Raising a lower bound a few operators at a time: 4 electrons in 4 orbitals of phenylacetylene with its C2–C3 bond stretched to 3.30 Å

Phenylacetylene (C₈H₆, SMILES C#Cc1ccccc1, with its heavy atoms numbered from the left), with its C2–C3 bond stretched from 1.42 to 3.30 Å. Bond lengths in Å: C3–C4, C5–C6, C6–C7, C3–C8 1.39; C7–C8 1.38. We keep 4 electrons in 4 localized RHF/6-31G orbitals, and freeze the other 50. Filled in the mean field: 1 = π(C4–C3–C8), 2 = π(C6–C7–C8). Empty: 3 = π*(C3–C8–C7), 4 = π*(C5–C6–C7).

Let a_p and b_p remove an up and a down electron from orbital p, and E_pq = a_p†a_q + b_p†b_q. Then H = Σ h_pq E_pq + ½ Σ (pq|rs) (E_pq E_rs − δ_qr E_ps) is defined by these rounded integrals, with h_pq = h_qp and (pq|rs) = (qp|rs) = (rs|pq). Any others are set to zero. That can drop small repulsion integrals. With that and the rounding, this H is only a model of the active space. Energies are in millihartree.
h11 = −1368, h22 = −1329, h33 = −1046, h44 = −838, h12 = −88, h13 = 11, h14 = 25, h23 = 25, h24 = −56, h34 = 36
(11|11) = 409, (11|22) = 255, (11|33) = 346, (11|44) = 232, (22|22) = 391, (22|33) = 354, (22|44) = 345, (33|33) = 439, (33|44) = 272, (44|44) = 443
(12|12) = 27, (13|13) = 68, (14|14) = 23, (23|23) = 73, (24|24) = 68, (34|34) = 34
(11|12) = 15, (11|13) = 45, (11|14) = −43, (11|23) = −41, (11|24) = 6, (11|34) = −26, (22|12) = 16, (22|13) = −41, (22|14) = 18, (22|23) = 34, (22|24) = 36, (22|34) = 51, (33|12) = 51, (33|13) = −40, (33|14) = −20, (33|23) = −40, (33|24) = 47, (33|34) = 22, (44|12) = −25, (44|13) = −7, (44|14) = 44, (44|23) = 46, (44|24) = −42, (44|34) = 20
(12|13) = −23, (12|14) = −8, (12|23) = −26, (12|24) = 19, (12|34) = 4, (13|14) = −19, (13|23) = 20, (13|24) = −10, (13|34) = −20, (14|23) = 12, (14|24) = −17, (14|34) = 9, (23|24) = 18, (23|34) = 28, (24|34) = 27

E₀ is the lowest energy of this finite-basis H for 4 electrons with total spin 0. ⟨H⟩ is linear in the moments γ_pq = ⟨E_pq⟩ and Γ(pq|rs) = ⟨E_pq E_rs⟩ − δ_qr γ_ps, the spin-free one- and two-electron reduced density matrices (RDMs). As H is real, we can take the state to be real, with γ_pq = γ_qp and Γ(pq|rs) = Γ(rs|pq) = Γ(qp|sr). Minimizing ⟨H⟩ over all values of the moments that meet a chosen set of necessary conditions is a semidefinite program, and gives a lower bound (the variational 2-RDM method, or bootstrap).

Our operators are the excitations E_pq, the triplet excitations M_pq = √6 b_p†a_q, the singlet pairs S_pq = b_q a_p + b_p a_q, the triplet pairs T_pq = √6 a_q a_p, the hole pairs S† and T†, and c_p = √2 a_p and c†. The square roots only clear fractions. Averaging a state over all directions of its spin leaves γ and Γ unchanged, so we always do so, for trial states too. Then γ and Γ determine the averages of our operators' products. Normal ordering gives
⟨E_pq†E_rs⟩ = δ_pr γ_qs + Γ(qp|rs)
⟨M_pq†M_rs⟩ = 3δ_pr γ_qs − Γ(qp|rs) − 2Γ(qs|rp)
⟨S_pq†S_rs⟩ = Γ(pr|qs) + Γ(ps|qr)
For holes, add 2δ_pq w_rs + 2δ_rs w_pq − δ_ps w_rq − δ_rq w_ps to each Γ(pq|rs), where w = δ − γ.

The N-representability conditions that we impose are:
- Sum rules, two for the number of electrons and one for the total spin: Σ γ_pp = 4, Σ_r Γ(pq|rr) = 3γ_pq and Σ_r Γ(pr|rq) = 0.
- Box bounds: 0 ≤ γ_pp ≤ 2, 0 ≤ Γ(pp|qq) ≤ 4, and any other γ is within ±1 and Γ within ±2.
- ⟨A†A⟩ ≥ 0 for each single operator A above.
- The square O†O has ⟨O†O⟩ ≥ 0 for every real combination O of the operators in a chosen basis, so that their moment matrix ⟨A†B⟩ is positive semidefinite. It has a block for each type of operator, and the constant 1 counts as type E. Complete blocks give the P (S, T), Q (S†, T†) and G (E, M) conditions.

This H is small enough to diagonalize, so we do that first. To make a trial state, we take the main kets of the exact lowest state, and optimize and round their amplitudes. This trial state, which we don't normalize, gives an upper bound. In its kets, pq creates the singlet pair a_p†b_q† + a_q†b_p†, and pp creates a_p†b_p†.
ψ = 500|11 22⟩ − 39|22 33⟩ − 37|11 44⟩ − 36|11 33⟩ + 18|22 34⟩ − 15|12 44⟩ + 14|12 33⟩ − 13|22 44⟩ − 11|11 34⟩ − 9|14 23⟩ + 7|14 22⟩ − 6|13 22⟩ + 6|33 44⟩ − 5|11 24⟩ + 4|13 24⟩
Its energy is U ≈ −3650.252, and its correlation energy, counted from its first ket, is 22. The orbitals hold 1.98, 1.97, 0.03 and 0.02 electrons. By the gap we mean U minus the lower bound, and by a gain or loss a rise or fall of the lower bound. We also solve with complete blocks beforehand, and use that bound and E₀ to judge our progress and decide when to stop.

We start with these operators in the basis:
Complete blocks: S, T
The bound is then −3812.5.

At each step we look for single operators or small groups that would rule out the current minimizer, and shortlist them, mainly by cheap estimates that use ψ. We try each candidate by solving again, and keep the one that raises the bound most per operator. Those that we show or work through are picked afterwards: the winner, and a sample that favours large gains and violations. Choices are made before rounding, and ties or very near ties are broken arbitrarily. Gains, losses and computed bounds follow from the rounded gaps, so a very small gain or loss shows as zero. Moments, matrix entries, weights and other diagnostics are each rounded from unrounded values, so they can disagree in the last digits, or show as zero when small. Numbers are computed in floating point unless they are called proved. Proved bounds are rounded outwards, and the windows between them come from the printed numbers, as do percentages. By the minimizer we mean the optimal moments, taken near their analytic centre if they aren't unique.

The dual solution is a certificate: it writes ⟨H⟩ as the bound plus nonnegative terms, such as weighted squares. A term's slack is its value in ψ, so the slacks add up to the gap and show where the bound, or ψ, falls short. In a tight certificate, an operator's square can therefore have a large weight only if the operator nearly annihilates ψ. A certificate's split into squares isn't unique, so squares that we quote in different places can come from different splits.

Step 1. The gap is 162.2. We try 22 candidates, and show 8.
(a) The minimizer has Γ(12|12) = −1.75 (0.01 in ψ; coefficient 27 in ⟨H⟩, counting every term with this moment), γ11 = 1.86, γ22 = 1.89, Γ(11|11) = 1.73 and Γ(22|22) = 1.78. For O = S11† + S22†,
⟨O†O⟩ = [4 − 4γ11 + 2Γ(11|11)] + [4 − 4γ22 + 2Γ(22|22)] + 4Γ(12|12) = 0.02 + 0.00 − 7.00 = −6.98, against 0.13 in ψ.
Adding S11† and S22† gains 53.5.
(b) The minimizer has Γ(12|21) = −1.86. For O = E12 + E21,
⟨O†O⟩ = [γ22 + Γ(12|21)] + [γ11 + Γ(12|21)] + 2Γ(12|12) = 0.03 + 0.00 − 3.50 = −3.47, against 0.08 in ψ.
Adding E12 and E21 gains 50.8.
(c) The minimizer has Γ(11|14) = 0.38 (0.03 in ψ; coefficient −86 in ⟨H⟩), γ14 = 0.13, γ44 = 0.11, Γ(11|44) = 0.12 and Γ(14|41) = 0.08. For O = S11† − 0.8 S14†,
⟨O†O⟩ = [4 − 4γ11 + 2Γ(11|11)] + 0.64[2 − γ11 − γ44 + Γ(11|44) + Γ(14|41)] − 1.6[2Γ(11|14) − 2γ14] = 0.02 + 0.15 − 0.80 = −0.63, against 0.045 in ψ.
Adding S11† and S14† gains 23.4.
Gains from other candidates: M11 and M13 → 16.8; M12 and M21 → 52.1; M13 and M21 → 11.9; M14 and M22 → 18.2; S11† and S23† → 12.8.
We keep S11† and S22†. Since S22† puts an electron into the nearly full π(C6–C7–C8), it nearly annihilates ψ, and its square averages to only 0.046 there. The new certificate has S22† in the square of S22† + 0.4 S11†, with weight 19.

Step 2. The gap is 108.7. We try 22 candidates, and show 13.
Slack in each block or other part of the certificate, leaving out any that rounds to zero: single operators 1, S 89, S† 2, T 17.
(a) The minimizer has Γ(13|22) = 0.41 (−0.04 in ψ; coefficient −82 in ⟨H⟩), γ11 = 1.86, γ13 = 0.11, γ33 = 0.16, Γ(11|22) = 3.63, Γ(12|21) = −1.79, Γ(12|23) = 0.15, Γ(22|33) = 0.18 and Γ(23|32) = 0.04. For O = M21 + M23,
⟨O†O⟩ = [3γ11 − 2Γ(11|22) − Γ(12|21)] + [3γ33 − 2Γ(22|33) − Γ(23|32)] + 2[3γ13 − Γ(12|23) − 2Γ(13|22)] = 0.11 + 0.08 − 1.28 = −1.09, against 0.11 in ψ.
Adding M21 and M23 gains 14.3.
(b) The minimizer has Γ(12|42) = −0.25 (0.00 in ψ; coefficient 38 in ⟨H⟩), Γ(22|22) = 1.72 (1.97 in ψ), γ22 = 1.86, γ44 = 0.12, Γ(11|44) = 0.14 and Γ(14|41) = 0.07. For O = S22† + 0.8 S14†,
⟨O†O⟩ = [4 − 4γ22 + 2Γ(22|22)] + 0.64[2 − γ11 − γ44 + Γ(11|44) + Γ(14|41)] + 3.2Γ(12|42) = 0.00 + 0.15 − 0.80 = −0.65, against 0.064 in ψ.
Adding S14† gains 20.0.
(c) The minimizer has Γ(11|11) = 1.72 (1.97 in ψ), Γ(11|13) = −0.15 (−0.02 in ψ; coefficient 90 in ⟨H⟩), Γ(11|33) = 0.09 and Γ(13|31) = 0.00. For O = S11† + 0.9 S13†,
⟨O†O⟩ = [4 − 4γ11 + 2Γ(11|11)] + 0.81[2 − γ11 − γ33 + Γ(11|33) + Γ(13|31)] + 1.8[2Γ(11|13) − 2γ13] = 0.00 + 0.06 − 0.94 = −0.88, against 0.034 in ψ.
Adding S13† gains 23.7.
Gains from other candidates: E13, E21 and E24 → 13.3; E21 and E23 → 4.7; M11 and M14 → 10.2; M11, M21 and M22 → 1.0; M12 and M14 → 3.5; M13 and M22 → 8.2; S12† → 1.4; S24† → 6.3; S33† → 4.7; S44† → 1.7.
We keep S13†, which puts a singlet pair into π(C4–C3–C8) and π*(C3–C8–C7). Since S13† puts an electron into the nearly full π(C4–C3–C8), it nearly annihilates ψ, and its square averages to only 0.0088 there. The new certificate has S13† in the square of S13† + 0.95 S11† − 0.26 S22†, with weight 44, and its cross terms with S13† supply −45 of the coefficient −52 of Γ(12|32) in ⟨H⟩.

In tables, O combines the new operators, and perhaps some already in the basis, so that its square has a negative average at the minimizer.

Step 3. The gap is 85.0. We try 22 candidates, and show 9.
The off-diagonal moments that lower the minimizer's energy most, relative to ψ, are Γ(11|14) = 0.29 (0.03 in ψ; coefficient −86 in ⟨H⟩), Γ(11|23) = 0.23 (0.00 in ψ; coefficient −82 in ⟨H⟩) and Γ(22|23) = −0.26 (0.00 in ψ; coefficient 68 in ⟨H⟩).
The minimizer has Γ(22|24) = −0.070 (−0.02 in ψ; coefficient 72 in ⟨H⟩), γ24 = 0.031 (−0.02 in ψ; coefficient −112 in ⟨H⟩), Γ(22|22) = 1.86 (1.97 in ψ), γ22 = 1.900, γ44 = 0.12, Γ(22|44) = 0.07 and Γ(24|42) = 0.02. For O = S24† + 0.9 S22†,
⟨O†O⟩ = [2 − γ22 − γ44 + Γ(22|44) + Γ(24|42)] + 0.81[4 − 4γ22 + 2Γ(22|22)] + 1.8[2Γ(22|24) − 2γ24] = 0.070 + 0.097 − 0.364 = −0.197, against 0.047 in ψ.
Adding S24† gains 0.8.
Other candidates:
add | O | ⟨O†O⟩ | in ψ | gain
E21, E24, E31 | E21 + E24 − 0.4 E31 | −0.70 | 0.31 | 20.3
M11, M14, M22 | M14 − 0.8 M22 + 0.6 M11 | −1.6 | 0.04 | 13.6
M12, M21, M24 | M24 − 0.7 M21 − 0.6 M12 | −1.3 | 0.08 | 12.8
M14, M22 | M14 − M22 | −1.1 | 0.04 | 13.4
S12† | S12† − 0.9 S13† | −0.66 | 0.016 | 26.4
S14† | S22† + 0.9 S14† | −0.53 | 0.068 | 23.8
S23† | S23† + 0.9 S22† | −0.73 | 0.053 | 21.9
S33† | S22† + 0.9 S11† + 0.3 S33† | −0.32 | 0.14 | 6.0
We keep S12†, which puts a singlet pair into π(C4–C3–C8) and π(C6–C7–C8).

Step 4. The gap is 58.6. We try 22 candidates, and show 8.
Slack by part: single operators 1, S 39, S† 4, T 15.
Terms with most slack, taking at most one from each block: the square of S14 − 0.67 S33 − 0.47 S24 + 0.38 S23 + … with weight 55 has 17; the square of T34 − 0.2 T23 − 0.19 T12 + 0.15 T24 + … with weight 58 has 9.
Off the diagonal, the energy is lowered most by Γ(11|14) = 0.29 (0.03 in ψ; coefficient −86 in ⟨H⟩), Γ(23|23) = −0.36 (−0.14 in ψ; coefficient 73 in ⟨H⟩) and Γ(13|22) = 0.12 (−0.04 in ψ; coefficient −82 in ⟨H⟩).
The minimizer has Γ(11|14) = 0.29 (0.03 in ψ; coefficient −86 in ⟨H⟩), γ11 = 1.85, γ14 = 0.06, γ44 = 0.13, Γ(11|11) = 1.74, Γ(11|44) = 0.11 and Γ(14|41) = 0.05. For O = M14 + 0.9 M11,
⟨O†O⟩ = [3γ44 − 2Γ(11|44) − Γ(14|41)] + 0.81[3γ11 − 3Γ(11|11)] + 1.8[3γ14 − 3Γ(11|14)] = 0.12 + 0.27 − 1.24 = −0.85, against 0.024 in ψ.
Adding M11 and M14 gains 6.8.
Other candidates:
add | O | ⟨O†O⟩ | in ψ | gain
E12, E24 | E12 + 0.9 E24 | −0.16 | 0.042 | 0.8
E21, E24 | E21 + 0.8 E24 | −0.26 | 0.041 | 8.7
E23, E41 | E23 + 0.3 E41 | −0.070 | 0.14 | 2.4
M21, M22, M24 | M21 − M24 + 0.5 M22 | −1.7 | 0.12 | 21.0
M21, M24 | M21 − 0.9 M24 | −1.1 | 0.11 | 13.9
S14† | S11† − 0.9 S14† | −0.59 | 0.048 | 23.1
S24† | S12† + S24† | −0.75 | 0.025 | 21.8
We keep S14†, which puts a singlet pair into π(C4–C3–C8) and π*(C5–C6–C7). The new certificate has S14† in the square of S14† − 0.9 S11† − 0.49 S12† − 0.46 S13† + …, with weight 37, and its cross terms with S14† supply −34 of the coefficient −52 of Γ(11|34) in ⟨H⟩.

Step 5. The gap is 35.5. We try 22 candidates, and show 10.
(a) The minimizer has Γ(12|12) = −0.061 (0.01 in ψ; coefficient 27 in ⟨H⟩), Γ(11|11) = 1.83 (1.97 in ψ), Γ(23|23) = −0.31 (−0.14 in ψ; coefficient 73 in ⟨H⟩), γ11 = 1.889, γ22 = 1.931, γ33 = 0.10, Γ(13|13) = −0.22, Γ(22|22) = 1.93 and Γ(33|33) = 0.10. For O = S22† + 0.9 S11† + 0.3 S33†,
⟨O†O⟩ = [4 − 4γ22 + 2Γ(22|22)] + 0.81[4 − 4γ11 + 2Γ(11|11)] + 0.09[4 − 4γ33 + 2Γ(33|33)] + 3.6Γ(12|12) + 1.2Γ(23|23) + 1.08Γ(13|13) = 0.14 + 0.08 + 0.34 − 0.22 − 0.37 − 0.24 = −0.27, against 0.14 in ψ.
Adding S33† gains 6.2.
(b) The minimizer has Γ(13|24) = 0.52 (0.07 in ψ; coefficient −20 in ⟨H⟩), γ44 = 0.08, Γ(13|31) = 0.02, Γ(13|42) = 0.04 and Γ(24|42) = −0.02. For O = E24 − 0.5 E13 − 0.3 E31,
⟨O†O⟩ = [γ44 + Γ(24|42)] + 0.25[γ33 + Γ(13|31)] + 0.09[γ11 + Γ(13|31)] − Γ(13|42) − 0.6Γ(13|24) + 0.3Γ(13|13) = 0.060 + 0.030 + 0.172 − 0.040 − 0.312 − 0.066 = −0.156, against 0.12 in ψ.
Adding E13, E24 and E31 gains 7.2.
(c) The minimizer has Γ(12|13) = 0.14 (0.00 in ψ; coefficient −46 in ⟨H⟩) and Γ(11|11) = 1.83 (1.97 in ψ). For A = S23† and B = S11†,
⟨A†A⟩ = 2 − γ22 − γ33 + Γ(22|33) + Γ(23|32) = 0
⟨A†B⟩ = 2Γ(12|13) = 0.28, ⟨B†B⟩ = 4 − 4γ11 + 2Γ(11|11) = 0.11
So O = A − 0.8B has ⟨O†O⟩ = −0.38, against 0.039 in ψ.
Adding S23† gains 5.0.
Gains from other candidates: E24 and E31 → 2.8; E24, E31 and E42 → 6.7; M12 and M21 → 3.3; M13 and M21 → 1.7; M13, M21 and M22 → 2.3; S33† and S44† → 10.7; S34† → 0.3.
We keep S33†, which puts a singlet pair into π*(C3–C8–C7).

Step 6. The gap is 29.27. We try 22 candidates, and show 10.
Off the diagonal, the energy is lowered most by Γ(24|24) = −0.31 (−0.15 in ψ; coefficient 68 in ⟨H⟩), Γ(14|23) = −0.50 (−0.09 in ψ; coefficient 24 in ⟨H⟩) and Γ(23|23) = −0.26 (−0.14 in ψ; coefficient 73 in ⟨H⟩).
The minimizer has Γ(11|13) = −0.07 (−0.02 in ψ; coefficient 90 in ⟨H⟩) and Γ(11|11) = 1.89 (1.97 in ψ). For A = S11†, B = S13†, C = S34† and D = S33†,
⟨A†A⟩ = 4 − 4γ11 + 2Γ(11|11) = 0.1005
⟨A†B⟩ = −2γ13 + 2Γ(11|13) = −0.0564, ⟨B†B⟩ = 2 − γ11 − γ33 + Γ(11|33) + Γ(13|31) = 0.0430
⟨A†C⟩ = 2Γ(13|14) = 0.257, ⟨B†C⟩ = −γ14 + Γ(13|34) + Γ(14|33) = −0.073, ⟨C†C⟩ = 2 − γ33 − γ44 + Γ(33|44) + Γ(34|43) = 1.90
⟨A†D⟩ = 2Γ(13|13) = −0.364, ⟨B†D⟩ = −2γ13 + 2Γ(13|33) = 0.090, ⟨C†D⟩ = −2γ34 + 2Γ(33|34) = 0.01, ⟨D†D⟩ = 4 − 4γ33 + 2Γ(33|33) = 3.83
So O = A + 0.9B − 0.1C + 0.07D has ⟨O†O⟩ = −0.0064, against 0.012 in ψ.
Adding S34† gains 0.49.
Other candidates:
add | O | ⟨O†O⟩ | in ψ | gain
E13, E21, E42 | E13 − 0.9 E21 − 0.2 E42 | −0.27 | 0.094 | 2.28
E13, E42 | E13 − 0.2 E42 | −0.027 | 0.071 | 0.33
E24, E31, E42 | E24 − 0.2 E31 + 0.2 E42 | −0.11 | 0.089 | 6.27
M13, M21 | M21 + 0.8 M13 | −0.55 | 0.10 | 1.63
M21, M23 | M21 + 0.5 M23 | −0.055 | 0.082 | 0.52
M43, M44 | M44 + 0.4 M43 | −0.015 | 0.026 | 0.18
S23† | S23† − 0.8 S11† | −0.36 | 0.039 | 3.94
S24† | S24† + 0.7 S22† + 0.1 S33† | −0.035 | 0.034 | 1.07
S44† | S22† + 0.5 S11† + 0.2 S33† + 0.2 S44† | −0.13 | 0.083 | 4.45
We keep S44†, which puts a singlet pair into π*(C5–C6–C7). To see why S22† and S44† go together, note that S22†|11 44⟩ = S44†|11 22⟩. These kets have amplitudes −37 and 500 in ψ, so they cancel in S22† + 0.074 S44†. Its square averages to 0.024 in ψ, against 0.046 for S22† alone. The new certificate has S44† in the square of S22† + 0.45 S13† + 0.35 S11† + 0.16 S44† + …, with weight 46, and its cross terms with S44† supply 28 of the coefficient 68 of Γ(24|24) in ⟨H⟩.

Step 7. The gap is 24.82. We try 22 candidates, and show 9.
add | O | ⟨O†O⟩ | in ψ | gain
E12, E21 | E21 − 0.8 E12 | −0.037 | 0.027 | 0.54
E13, E24, E31, E42 | E24 − 0.9 E13 − 0.3 E31 + 0.3 E42 | −0.35 | 0.15 | 8.92
E23, E41 | E23 + 0.2 E41 | −0.060 | 0.060 | 3.07
E24, E31, E42 | E24 − 0.2 E31 + 0.1 E42 | −0.083 | 0.059 | 4.62
M12, M13, M21 | M21 + 0.8 M13 + 0.4 M12 | −0.45 | 0.084 | 2.08
M13, M21 | M21 + 0.8 M13 | −0.37 | 0.10 | 0.92
M14, M22 | M22 − 0.4 M14 | −0.021 | 0.021 | 0.15
S23† | S23† − 0.8 S11† | −0.26 | 0.039 | 2.17
S34† | S11† − 0.8 S22† − 0.3 S34† | −0.052 | 0.078 | 1.84
We keep E13, E24, E31 and E42. Note that E24|11 44⟩ = E42|11 22⟩. These kets have amplitudes −37 and 500 in ψ, so they cancel in E24 + 0.074 E42. Its square averages to 0.0055 in ψ, against 0.016 for E24 alone. The new certificate has E42 in the square of E24 − 0.42 E13 − 0.16 E31 + 0.11 E42, with weight 92, and its cross terms with E42 supply 21 of the coefficient 68 of Γ(24|24) in ⟨H⟩.

Step 8. The gap is 15.90. We try 22 candidates, and show 6.
Slack by part: single operators 0.5, E 1.7, S 7.5, S† 2.0, T 4.2.
Terms with most slack: the square of S34 + 0.92 S23 + 0.54 S24 + 0.31 S14 + … with weight 72 has 4.2; the square of T13 − 0.52 T24 − 0.36 T23 + 0.27 T14 + … with weight 39 has 2.6; the square of E24 − 0.42 E13 − 0.16 E31 + 0.11 E42 with weight 92 has 1.7.
Off the diagonal, the energy is lowered most by Γ(14|23) = −0.43 (−0.09 in ψ; coefficient 24 in ⟨H⟩), Γ(23|23) = −0.23 (−0.14 in ψ; coefficient 73 in ⟨H⟩), Γ(12|13) = 0.11 (0.00 in ψ; coefficient −46 in ⟨H⟩) and γ24 = 0.03 (−0.02 in ψ; coefficient −112 in ⟨H⟩).
add | O | ⟨O†O⟩ | in ψ | gain
E12 | E24 + 0.7 E12 − 0.5 E13 − 0.2 E31 + 0.1 E42 | −0.020 | 0.045 | 0.74
E21 | E21 − 0.8 E13 | −0.12 | 0.041 | 1.55
M12, M21, M24 | M21 + 0.5 M12 − 0.4 M24 | −0.052 | 0.063 | 0.32
M13, M21 | M21 + 0.8 M13 | −0.44 | 0.10 | 1.10
M34, M43 | M34 + 0.6 M43 | −0.037 | 0.041 | 0.23
S23† | S23† − 0.8 S11† | −0.32 | 0.039 | 3.24
We keep S23†, which puts a singlet pair into π(C6–C7–C8) and π*(C3–C8–C7).

Step 9. The gap is 12.66. We try 23 candidates, and show 8.
(a) The minimizer has Γ(14|23) = −0.39 (−0.09 in ψ; coefficient 24 in ⟨H⟩) and Γ(13|14) = 0.13 (0.07 in ψ; coefficient −38 in ⟨H⟩). For A = S11†, B = S22†, C = S12† and D = S34†,
⟨A†A⟩ = 4 − 4γ11 + 2Γ(11|11) = 0.057
⟨A†B⟩ = 2Γ(12|12) = 0.037, ⟨B†B⟩ = 4 − 4γ22 + 2Γ(22|22) = 0.08
⟨A†C⟩ = −2γ12 + 2Γ(11|12) = 0.009, ⟨B†C⟩ = −2γ12 + 2Γ(12|22) = −0.014, ⟨C†C⟩ = 2 − γ11 − γ22 + Γ(11|22) + Γ(12|21) = 0.04
⟨A†D⟩ = 2Γ(13|14) = 0.26, ⟨B†D⟩ = 2Γ(23|24) = −0.20, ⟨C†D⟩ = Γ(13|24) + Γ(14|23) = −0.16, ⟨D†D⟩ = 2 − γ33 − γ44 + Γ(33|44) + Γ(34|43) = 1.96
So O = A − 0.8B − 0.7C − 0.3D has ⟨O†O⟩ = −0.10, against 0.068 in ψ.
Adding S34† gains 1.33.
(b) The minimizer has Γ(23|32) = −0.030 (−0.014 in ψ; coefficient 73 in ⟨H⟩), γ22 = 1.958 (1.972 in ψ), Γ(33|33) = 0.041 (0.025 in ψ), γ33 = 0.043, Γ(22|22) = 1.957 and Γ(22|33) = 0.032. For O = M22 − 0.9 M33,
⟨O†O⟩ = [3γ22 − 3Γ(22|22)] + 0.81[3γ33 − 3Γ(33|33)] + 1.8[Γ(22|33) + 2Γ(23|32)] = 0.003 + 0.005 − 0.050 = −0.042, against 0.041 in ψ.
Adding M22 and M33 gains 0.19.
(c) The minimizer has Γ(14|23) = −0.39 (−0.09 in ψ; coefficient 24 in ⟨H⟩), γ11 = 1.96 and Γ(14|41) = −0.01. For O = E23 + 0.2 E41,
⟨O†O⟩ = [γ33 + Γ(23|32)] + 0.04[γ11 + Γ(14|41)] + 0.4Γ(14|23) = 0.013 + 0.078 − 0.156 = −0.065, against 0.060 in ψ.
Adding E23 and E41 gains 2.91, and separately they gain 0.03 and 0.03.
Gains from other candidates: E14 and E32 → 1.85; E21 → 0.15; E23, E32 and E41 → 3.67; E41 → 0.03; S24† → 0.89.
We keep E23 and E41. The new certificate has E41 in the square of E23 − 0.73 E13 + 0.16 E41 − 0.1 E24 + …, with weight 48, and its cross terms with E41 supply 15 of the coefficient 24 of Γ(14|23) in ⟨H⟩.

Step 10. The gap is 9.75. We try 22 candidates, and show 7.
Terms with most slack: the square of T24 − 0.94 T23 + 0.82 T14 + 0.47 T34 + … with weight 12 has 2.2; the square of S34 + 0.85 S24 − 0.71 S44 − 0.3 S13 + … with weight 62 has 1.4.
Off the diagonal, the energy is lowered most by Γ(23|23) = −0.20 (−0.14 in ψ; coefficient 73 in ⟨H⟩), Γ(11|14) = 0.06 (0.03 in ψ; coefficient −86 in ⟨H⟩), Γ(14|23) = −0.21 (−0.09 in ψ; coefficient 24 in ⟨H⟩) and γ24 = 0.003 (−0.018 in ψ; coefficient −112 in ⟨H⟩).
add | O | ⟨O†O⟩ | in ψ | gain
E12, E21 | E21 − 0.9 E12 | −0.028 | 0.029 | 1.43
E21 | E21 − 0.7 E23 + 0.4 E24 − 0.1 E41 | −0.016 | 0.041 | 0.16
E32 | E23 + 0.1 E32 + 0.1 E41 + 0.05 E42 | −0.0094 | 0.011 | 0.76
M12, M14, M21 | M21 + 0.8 M12 + 0.6 M14 | −0.16 | 0.066 | 0.83
M12, M21, M22 | M21 + 0.9 M12 − 0.7 M22 | −0.14 | 0.060 | 0.94
S24† | S24† − 0.6 S11† + 0.4 S22† | −0.046 | 0.024 | 0.79
S34† | S11† − 0.8 S22† − 0.7 S12† − 0.2 S34† | −0.081 | 0.015 | 1.21
We keep S34†, which puts a singlet pair into π*(C3–C8–C7) and π*(C5–C6–C7). The new certificate has S34† in the square of S22† − 0.81 S11† − 0.68 S13† + 0.14 S34† + …, with weight 24, and its cross terms with S34† supply 14 of the coefficient 36 of Γ(23|24) in ⟨H⟩.

Step 11. The gap is 8.54. We try 22 candidates, and show 8.
Slack by part: single operators 0.6, E 1.3, S 2.0, S† 1.0, T 3.6.
add | O | ⟨O†O⟩ | in ψ | gain
E14, E21 | E21 − 0.5 E14 | −0.018 | 0.033 | 0.27
E14, E21, E32 | E21 − 0.7 E14 − 0.1 E32 | −0.030 | 0.043 | 1.49
E14, E32 | E23 + 0.7 E14 + 0.2 E32 + 0.1 E41 | −0.042 | 0.022 | 1.30
E32 | E23 + 0.1 E32 + 0.1 E41 | −0.0073 | 0.010 | 0.74
M12, M14, M21 | M21 + 0.6 M12 + 0.6 M14 | −0.11 | 0.062 | 0.43
M33, M34 | M33 + 0.5 M34 | −0.011 | 0.032 | 0.18
M34, M43 | M34 + 0.9 M43 | −0.037 | 0.057 | 0.31
S24† | S24† − 0.6 S11† | −0.036 | 0.030 | 0.40
We keep E32, which moves an electron from π(C6–C7–C8) to π*(C3–C8–C7). Note that E23|11 33⟩ = E32|11 22⟩. These kets have amplitudes −36 and 500 in ψ, so they cancel in E23 + 0.072 E32. Its square averages to 0.0065 in ψ, against 0.017 for E23 alone. The new certificate has E32 in the square of E23 + 0.09 E13 + 0.09 E41 + 0.09 E32 + …, with weight 85, and its cross terms with E32 supply 15 of the coefficient 73 of Γ(23|23) in ⟨H⟩.

Step 12. The gap is 7.80. We try 22 candidates, and show 11.
(a) The minimizer has Γ(12|14) = 0.034 (−0.001 in ψ; coefficient −16 in ⟨H⟩), γ11 = 1.962, γ22 = 1.964, γ44 = 0.035, Γ(11|11) = 1.958, Γ(22|44) = 0.009 and Γ(24|42) = −0.002. For O = S24† − 0.6 S11†,
⟨O†O⟩ = [2 − γ22 − γ44 + Γ(22|44) + Γ(24|42)] + 0.36[4 − 4γ11 + 2Γ(11|11)] − 2.4Γ(12|14) = 0.008 + 0.024 − 0.082 = −0.050, against 0.030 in ψ.
Adding S24† gains 0.47.
(b) The minimizer has Γ(12|21) = −1.962 (−1.946 in ψ; coefficient 27 in ⟨H⟩) and Γ(12|12) = 0.015. For O = E21 − 0.9 E12,
⟨O†O⟩ = [γ11 + Γ(12|21)] + 0.81[γ22 + Γ(12|21)] − 1.8Γ(12|12) = 0.000 + 0.002 − 0.027 = −0.025, against 0.029 in ψ.
Adding E12 and E21 gains 1.46, and separately they gain 0.60 and 0.02.
Gains from other candidates: E12 → 0.60; E14 → 0.56; E14 and E21 → 0.75; E33 → 0.12; E34 → 0.66; E43 → 0.24; M12 and M21 → 0.20; M14 and M21 → 0.04; M34 and M43 → 0.21.
We keep E12 and E21. The new certificate has E21 in the square of E12 − 0.9 E21 + 0.69 E13 + 0.09 E23 + …, with weight 56, and its cross terms with E21 supply −9.2 of the coefficient −52 of Γ(12|23) in ⟨H⟩.

Step 13. The gap is 6.34. We try 18 candidates, and show 7.
Slack by part: E 2.3, S 2.0, S† 1.0, T 1.0.
Terms with most slack: the square of E12 − 0.87 E21 + 0.72 E13 − 0.2 E23 + … with weight 57 has 1.7; the square of S44 − 0.81 S24 − 0.51 S13 + 0.34 S34 + … with weight 37 has 0.7; the square of T24 + 0.62 T23 − 0.59 T14 − 0.06 T34 + … with weight 39 has 0.7.
(a) The minimizer has Γ(12|21) = −1.955 (−1.946 in ψ; coefficient 27 in ⟨H⟩) and Γ(12|14) = 0.012 (−0.001 in ψ; coefficient −16 in ⟨H⟩). For A = E12, B = E21 and C = E14,
⟨A†A⟩ = γ22 + Γ(12|21) = 0.010
⟨A†B⟩ = Γ(12|12) = 0.008, ⟨B†B⟩ = γ11 + Γ(12|21) = 0.009
⟨A†C⟩ = γ24 + Γ(12|41) = −0.014, ⟨B†C⟩ = Γ(12|14) = 0.012, ⟨C†C⟩ = γ44 + Γ(14|41) = 0.029
So O = A − B + 0.7C has ⟨O†O⟩ = −0.019, against 0.035 in ψ.
Adding E14 gains 0.33.
(b) The minimizer has Γ(12|14) = 0.012 (−0.001 in ψ; coefficient −16 in ⟨H⟩) and Γ(11|11) = 1.960 (1.969 in ψ). For A = S11†, B = S24†, C = S33† and D = S34†,
⟨A†A⟩ = 4 − 4γ11 + 2Γ(11|11) = 0.064
⟨A†B⟩ = 2Γ(12|14) = 0.024, ⟨B†B⟩ = 2 − γ22 − γ44 + Γ(22|44) + Γ(24|42) = 0.008
⟨A†C⟩ = 2Γ(13|13) = −0.36, ⟨B†C⟩ = 2Γ(23|43) = 0.00, ⟨C†C⟩ = 4 − 4γ33 + 2Γ(33|33) = 3.92
⟨A†D⟩ = 2Γ(13|14) = 0.23, ⟨B†D⟩ = −γ23 + Γ(23|44) + Γ(24|43) = −0.02, ⟨C†D⟩ = −2γ34 + 2Γ(33|34) = 0.00, ⟨D†D⟩ = 2 − γ33 − γ44 + Γ(33|44) + Γ(34|43) = 1.96
So O = A − B + 0.1C − 0.1D has ⟨O†O⟩ = −0.039, against 0.023 in ψ.
Adding S24† gains 0.21.
Gains from other candidates: E11 → 0.08; M12 and M21 → 0.00; M12, M22 and M24 → 0.00; M14, M21 and M31 → 0.00; M14, M21 and M42 → 0.00.
We keep E14, which moves an electron from π*(C5–C6–C7) to π(C4–C3–C8).

Step 14. The gap is 6.01. We try 24 candidates, and show 4.
Off the diagonal, the energy is lowered most by Γ(11|23) = 0.028 (0.000 in ψ; coefficient −82 in ⟨H⟩), Γ(13|14) = 0.13 (0.07 in ψ; coefficient −38 in ⟨H⟩) and Γ(11|14) = 0.052 (0.027 in ψ; coefficient −86 in ⟨H⟩).
Gains from some candidates: E34 → 0.11; E43 → 0.12; M22 and M44 → 0.00; M33 and M43 → 0.03.
A larger group can help where its members can't. So when progress is slow, we may also add many of a block's operators at once, and repeatedly drop those that the certificate needs least. Of the groups along the way that are small enough for one step (never over 14) and keep over 15% of the gain that the pruning starts with, we take the one that gains most per operator. Blocks that are hardly violated or lack fewer than four operators are left out. A dash means that the operators added gain too little to be worth pruning, or that pruning left no such group.
block | lowest eigenvalue if complete | missing operators | gain from all | group left by pruning | its gain | per operator
E | −0.0059 | 7 | 0.18 | – | – | –
M | −0.14 | 16 | 3.36 | M13, M23, M24, M31, M32, M41, M42 | 2.34 | 0.33
We keep M13, M23, M24, M31, M32, M41 and M42.

With 26 operators added, the bound is −3653.92 and the gap is 3.67. We stop here to keep the program small.

Gains from completing one block: E → 1.55; M → 1.02; S† → 0.34; T† → 0.00.
Completing every block, which gives all of P, Q and G, would leave a gap of 1.232. Adding the T1 and T2 conditions as well, ⟨O†O + OO†⟩ ≥ 0 for every cubic O, would leave 0.101.

To see which of the first 13 choices still matter, we take each out of the final basis in turn:
operators | gain when added | loss if removed now
S11†, S22† | 53.5 | 23.38
S13† | 23.7 | 2.08
S12† | 26.4 | 6.28
S14† | 23.1 | 6.21
S33† | 6.2 | 5.58
S44† | 4.45 | 3.07
E13, E24, E31, E42 | 8.92 | 5.06
S23† | 3.24 | 3.48
E23, E41 | 2.91 | 2.04
S34† | 1.21 | 1.16
E32 | 0.74 | 0.99
E12, E21 | 1.46 | 2.01
E14 | 0.33 | 0.71

A cheaper search takes the candidate with the highest score per operator at each step, without trying the others. Let −v be the lowest eigenvalue that the candidate's block would have at the minimizer, and s the average in ψ of that eigenvector's square. To offset the factors √6, we divide the violations in blocks M, T and T† by 3 before comparing them. From the same start, each score picks up to 14 operators, and stops sooner if it finds no candidate that fits. These are its picks, and the gap after each:
By the violation v: S11† and S22† → 108.7; S12† → 107.3; S13† → 58.6; S14† → 35.5; S23† → 30.5; S33† → 25.33; S44† → 22.65; S34† → 20.14; S24† → 19.64; E13, E24, E31 and E42 → 11.16.
By the relative violation v/(v + s): S11† and S22† → 108.7; S12† → 107.3; S13† → 58.6; S24† → 36.8; S23† → 31.4; S14† → 27.52; S33† → 24.07; S44† → 21.72; S34† → 19.64; E12 and E21 → 18.91; E13 → 18.42; E42 → 17.13.
By their product v²/(v + s): S11† and S22† → 108.7; S12† → 107.3; S13† → 58.6; S14† → 35.5; S23† → 30.5; S24† → 27.52; S33† → 24.07; S44† → 21.72; S34† → 19.64; E13, E24, E31 and E42 → 11.16.
The search above left 9.75 after 14 operators.

The sum-of-squares certificate for the conditions that we chose, rounded to rational numbers and verified in exact arithmetic, proves E₀ ≥ −3653.93. These are some of its main squares:
weight | operator | slack
81 | S11† − 0.39 S14† + 0.3 S22† + 0.27 S13† + … | 0.17
60 | S44 + 0.41 S23 + 0.41 S34 + 0.2 S33 + … | 0.24
56 | S23† + 0.78 S14† + 0.74 S22† − 0.43 S12† + … | 0.32
39 | S33 − 0.27 S34 − 0.22 S14 + 0.1 S11 + … | 0.07
29 | E24 − 0.9 E13 − 0.3 E21 − 0.13 E31 + … | 0.16
16 | M23 + 0.82 M24 + 0.76 M13 − 0.12 M32 + … | 0.16
Note that S33|22 33⟩ = S11|11 22⟩. These kets have amplitudes −39 and 500 in ψ, so they cancel in S33 + 0.078 S11. Its square averages to 0.027 in ψ, against 0.051 for S33 alone.

With the trial state, we have proved −3653.93 ≤ E₀ ≤ −3650.25, a window of 3.68, or 17% of ψ's correlation energy. Our earlier diagonalization gave E₀ ≈ −3650.35, so the lower bound is off by 3.58 and the upper by 0.10.